An electron in an island with two mirror planes and 7 facets

In nm, the crystal is cut out by z ≥ 0, x ≤ 3, x + z ≤ 4 and y + 2z ≤ 5, with their images under sign changes of x and y. Bound the lowest eigenvalue λ of the continuum −∇² with hard walls, and the confinement energy 38.1λ/m meV for an effective mass of m = 0.067 electron masses.

Bounds are rounded outwards (lower ones down, upper ones up). Gaps, percentages and energies in meV come from the printed bounds.

facet | copies | corners | area | distance from (0, 0, 1) | copies×area/distance
z = 0 | 1 | (−3, −5, 0), (3, −5, 0), (3, 5, 0), (−3, 5, 0) | 60 | 1 | 60
x = 3 | 2 | (3, −5, 0), (3, 5, 0), (3, 3, 1), (3, −3, 1) | 8 | 3 | 16/3
x + z = 4 | 2 | (3, −3, 1), (3, 3, 1), (3/2, 0, 5/2) | 9√2/2 | 3√2/2 | 6
y + 2z = 5 | 2 | (−3/2, 0, 5/2), (3/2, 0, 5/2), (3, 3, 1), (3, 5, 0), (−3, 5, 0), (−3, 3, 1) | 51√5/4 | 3√5/5 | 85/2

The volume is 20 + 16 + 9 + 51/2 = 141/2, and a ball of that volume has a lower level (Faber–Krahn), so λ ≥ 1.502. A trial state that is constant on scaled copies of the surface gives λ ≤ π²Σ(area/distance)/(3×volume) ≈ π²×113.8333/(3×70.50000), at most 5.313.

The section at height z has the area S = 60 − 24z for 0 ≤ z ≤ 1 and 80 − 52z + 8z² for 1 ≤ z ≤ 5/2. By Faber–Krahn in the plane it costs at least V = (2.4048255…)²π/S, so the lowest level of −f″ + Vf is a lower bound. With each slab's least V, integrate −f″ + Vf = 2.36f downwards from f(5/2) = 0:

down to z | largest S | V ≥ | −f′/f
2.4 | 1.280 | 14.1 | 10.4
2.3 | 2.720 | 6.67 | 5.34
2.2 | 4.320 | 4.20 | 3.61
2.1 | 6.080 | 2.98 | 2.70
2 | 8.000 | 2.27 | 2.12
1.9 | 10.08 | 1.80 | 1.70
1.8 | 12.32 | 1.47 | 1.38
1.7 | 14.72 | 1.23 | 1.11
1.6 | 17.28 | 1.05 | 0.880
1.5 | 20.00 | 0.908 | 0.675
1.4 | 22.88 | 0.794 | 0.484
1.3 | 25.92 | 0.700 | 0.303
1.2 | 29.12 | 0.623 | 0.124
1.1 | 32.48 | 0.559 | −0.056
1 | 36.00 | 0.504 | −0.244
0.9 | 38.40 | 0.473 | −0.445
0.8 | 40.80 | 0.445 | −0.668
0.7 | 43.20 | 0.420 | −0.925
0.6 | 45.60 | 0.398 | −1.24
0.5 | 48.00 | 0.378 | −1.64
0.4 | 50.40 | 0.360 | −2.21
0.3 | 52.80 | 0.344 | −3.10
0.2 | 55.20 | 0.329 | −4.81
0.1 | 57.60 | 0.315 | −9.72
0 | 60.00 | 0.302 | −463

With no node, λ ≥ 2.36. Among states even under x → −x and y → −y, Liu's Crouzeix–Raviart bound (13536 faces) puts the first two levels above 2.65 and 4.49. Given the second, Lehmann–Goerisch turns each Ritz upper bound into a lower one, here with polynomials on 109 tetrahedra:

degree | functions | lower | upper | gap/upper | time
2 | 121 | 2.84 | 3.18 | 11% | 30 ms
3 | 433 | 3.052 | 3.068 | 0.52% | 70 ms
4 | 1058 | 3.0620 | 3.0636 | 0.052% | 0.2 s
6 | 3683 | 3.06304 | 3.06324 | 0.0065% | 0.7 s

With 3.06304 ≤ λ ≤ 3.06324, the energy is 1741.81 to 1741.94 meV, of which Faber–Krahn proves 49% and the slices 77%. The lowest level that is odd under x → −x lies in [4.1309, 4.1352], by the same method, so it is 607.1 to 609.7 meV higher. The lowest level that is odd under y → −y lies in [4.757, 4.768], by the same method, so it is 963.1 to 969.6 meV higher.